Casimir inequalities for a spin-(½, ½, 1, 1) Heisenberg strip with four sites, one square and three hexagons per cell

Each cell n ∈ ℤ has spins aₙ, bₙ, cₙ and dₙ of lengths ½, ½, 1 and 1 (ħ = 1), and

H = Σₙ [aₙ·bₙ + aₙ·aₙ₊₁ + bₙ·bₙ₊₁ + bₙ·dₙ + cₙ·aₙ₊₁ − dₙ·cₙ₊₁].

Bound the ground-state energy per cell, e, in exact rationals by adding angular momenta.

Bounds and percentage ranges are rounded outwards (lower ends down, upper ends up), but a fraction's decimal after ≈ is rounded to the nearest. The gap and percentages come from the printed bounds.

Averaged over n, let x = ⟨aₙ·bₙ⟩, y = ⟨aₙ·aₙ₊₁ + bₙ·bₙ₊₁⟩/2, z = ⟨bₙ·dₙ + cₙ·aₙ₊₁⟩/2 and u = ⟨dₙ·cₙ₊₁⟩, so that e = x + 2y + 2z − u. A block here is two groups of spins, with one coupling inside each and one between them. The pairs in a group of total length A add up to [A(A + 1) − Σs(s + 1)]/2, and groups of lengths A ≥ B have a scalar product in [−B(A + 1), AB]. A block's lowest level, averaged over its images under the lattice's symmetries, is a linear inequality on the means, and a linear program combines these.

Single bonds give x ≥ −3/4, y ≥ −3/4, z ≥ −1 and u ≤ 1, so e ≥ −3/4 − 3/2 − 2 − 1 = −21/4 = −5.25.

Blocks of three spins:
- b₁·(a₁ + d₁) ≥ −½×(3/2 + 1), so x + z ≥ −5/4 (the last optimum had −7/4).
- a₂·(a₁ + a₃) ≥ −½×(1 + 1), so y ≥ −1/2 (was −3/4).
- a₂·(a₁ + c₁) ≥ −½×(3/2 + 1), so y + z ≥ −5/4 (was −7/4).
Then e = (x + z) + y + (y + z) − u ≥ −5/4 − 1/2 − 5/4 − 1 = −4. An optimal point is x = −1/2, y = −1/2, z = −3/4, u = 1.

Blocks of four spins:
- a₂·(a₁ + c₁ + a₃) ≥ −½×(2 + 1), so 2y + z ≥ −3/2 (was −7/4).
Then e = (x + z) + (2y + z) − u ≥ −5/4 − 3/2 − 1 = −15/4 = −3.75. An optimal point is x = −1/4, y = −1/4, z = −1, u = 1. Such blocks of five or six gain nothing in x, y, z and u alone.

Bring in the uncoupled p = ⟨bₙ·cₙ + dₙ·aₙ₊₁⟩/2 and q = ⟨aₙ·cₙ + dₙ·bₙ₊₁⟩/2, which must cancel in the end:
- b₁·(a₁ + d₁ + b₂) ≥ −½×(2 + 1), so x + y + z ≥ −3/2.
- With a₁ + b₁ of length 0 or 1, −c₁·(a₁ + b₁) + a₁·b₁ is at least 0 − 3/4 = −3/4 or −1 + 1/4 = −3/4, so x − p − q ≥ −3/4.
- With a₁ + c₁ of length ½ or 3/2, 3 a₂·(a₁ + c₁) + a₁·c₁ is at least −9/4 − 1 = −13/4 or −15/4 + 1/2 = −13/4, so 3y + 3z + q ≥ −13/4.
- With d₁ + a₂ of length ½ or 3/2, −3 c₂·(d₁ + a₂) + 2 d₁·a₂ is at least −3/2 − 2 = −7/2 or −9/2 + 1 = −7/2, so −3u + 2p − 3q ≥ −7/2.
Then e = (11/13)(x + y + z) + (2/13)(x − p − q) + (5/13)(3y + 3z + q) − (10/13)u + (1/13)(−3u + 2p − 3q) ≥ −33/26 − 3/26 − 5/4 − 10/13 − 7/26 = −191/52 ≈ −3.6731. An optimal point is x = −17/52, y = −1/4, z = −12/13, u = 1, p = 2/13, q = 7/26.

Bring in the uncoupled r = ⟨aₙ·dₙ + cₙ·bₙ₊₁⟩/2 and t = ⟨aₙ·bₙ₊₁⟩, which must cancel in the end:
- With a₁ + d₁ + b₂ of length 0, 1 or 2, 4 b₁·(a₁ + d₁ + b₂) + a₁·d₁ + a₁·b₂ + d₁·b₂ is at least 0 − 7/4 = −7/4, −4 − 3/4 = −19/4 or −6 + 5/4 = −19/4, so 4x + 4y + 4z + q + r + t ≥ −19/4.
- With a₁ + d₁ of length ½ or 3/2, 3 b₁·(a₁ + d₁) + a₁·d₁ is at least −9/4 − 1 = −13/4 or −15/4 + 1/2 = −13/4, so 3x + 3z + r ≥ −13/4.
- With a₁ + a₂ of length 0 or 1, −d₁·(a₁ + a₂) + a₁·a₂ is at least 0 − 3/4 = −3/4 or −1 + 1/4 = −3/4, so y − p − r ≥ −3/4.
- a₁·b₂ ≤ ½×½, so t ≤ 1/4.
Then e = (11/64)(4x + 4y + 4z + q + r + t) + (11/128)(3x + 3z + r) + (7/128)(x − p − q) + (45/128)(3y + 3z + q) + (33/128)(y − p − r) − (17/32)u + (5/32)(−3u + 2p − 3q) − (11/64)t ≥ −209/256 − 143/512 − 21/512 − 585/512 − 99/512 − 17/32 − 35/64 − 11/256 = −115/32 ≈ −3.5938. An optimal point is x = −7/32, y = −7/32, z = −31/32, u = 1, p = 7/32, q = 5/16, r = 5/16, t = 1/4.

All two-group blocks of up to six among nine consecutive spins (ordered a₁, b₁, c₁, d₁, a₂, …), with 20 unknowns, give e ≥ −3.5221 from 16 inequalities, a separate certificate that is not printed. The uncoupled p, q, r and t were picked with hindsight, by trying subsets of the means in this program's certificate.

From above, take products of blocks in which two groups at full length are coupled to their least total spin. The projection theorem gives the moments, and a bond between blocks has their product. Periods of 1 and 2 cells were searched.
- Single spins, repeated every two cells: point a₁, b₁, c₁, d₂ up and d₁, a₂, b₂, c₂ down. Then x = 1/4, y = −1/4, z = −1/2 and u = 1, so e ≤ −9/4 = −2.25.
- Pairs, repeated every two cells: couple d₁ with b₁ to total spin ½, pointing up, so that ⟨b₁·d₁⟩ = −1, ⟨dᶻ₁⟩ = 2/3 and ⟨bᶻ₁⟩ = −1/6; likewise c₁ with a₂, pointing down; likewise d₂ with b₂, pointing down; likewise c₂ with a₃, pointing up. Then x = 1/36, y = −1/36, z = −1 and u = 4/9, so e ≤ −89/36 ≈ −2.4722.
- Up to five spins, repeated every two cells: couple d₁ + c₂ (spin 2) with b₁ + a₃ (spin 1) to total spin 1, pointing up, so that, for example, ⟨b₁·d₁⟩ = −3/4, ⟨dᶻ₁⟩ = 3/4 and ⟨bᶻ₁⟩ = −1/4; likewise d₂ + c₃ with b₂ + a₄, pointing down. Then x = 1/16, y = −1/16, z = −3/4 and u = 1, so e ≤ −41/16 = −2.5625.

Numerically, locally translation-invariant density matrices on 9 spins certify e ≥ −3.228 (1 s for the best cluster tried), and a matrix-product state of bond dimension 32 certifies e ≤ −3.066 (3 s). The gap between the rational bounds −3.5221 (from all two-group blocks) and −41/16 is 0.960, about 31% of |e| ≈ 3.066. By the numerical bounds, the rational lower bound's own error is 30 to 48% of that gap.

The matrix-product state has x = −0.206, y = −0.166, z = −0.814, u = 0.900, p = 0.096, q = 0.182, r = 0.257 and t = 0.125 (uncertified). Its excess over −115/32, which includes its own error, is the sum of each inequality's slack times its multiplier:

inequality | slack | multiplier | product
4x + 4y + 4z + q + r + t ≥ −19/4 | 0.570 | 11/64 | 0.098
3x + 3z + r ≥ −13/4 | 0.447 | 11/128 | 0.038
x − p − q ≥ −3/4 | 0.266 | 7/128 | 0.015
3y + 3z + q ≥ −13/4 | 0.492 | 45/128 | 0.173
y − p − r ≥ −3/4 | 0.231 | 33/128 | 0.060
u ≤ 1 | 0.100 | 17/32 | 0.053
−3u + 2p − 3q ≥ −7/2 | 0.446 | 5/32 | 0.070
t ≤ 1/4 | 0.125 | 11/64 | 0.021

These products, from the rounded means, add up to 0.528.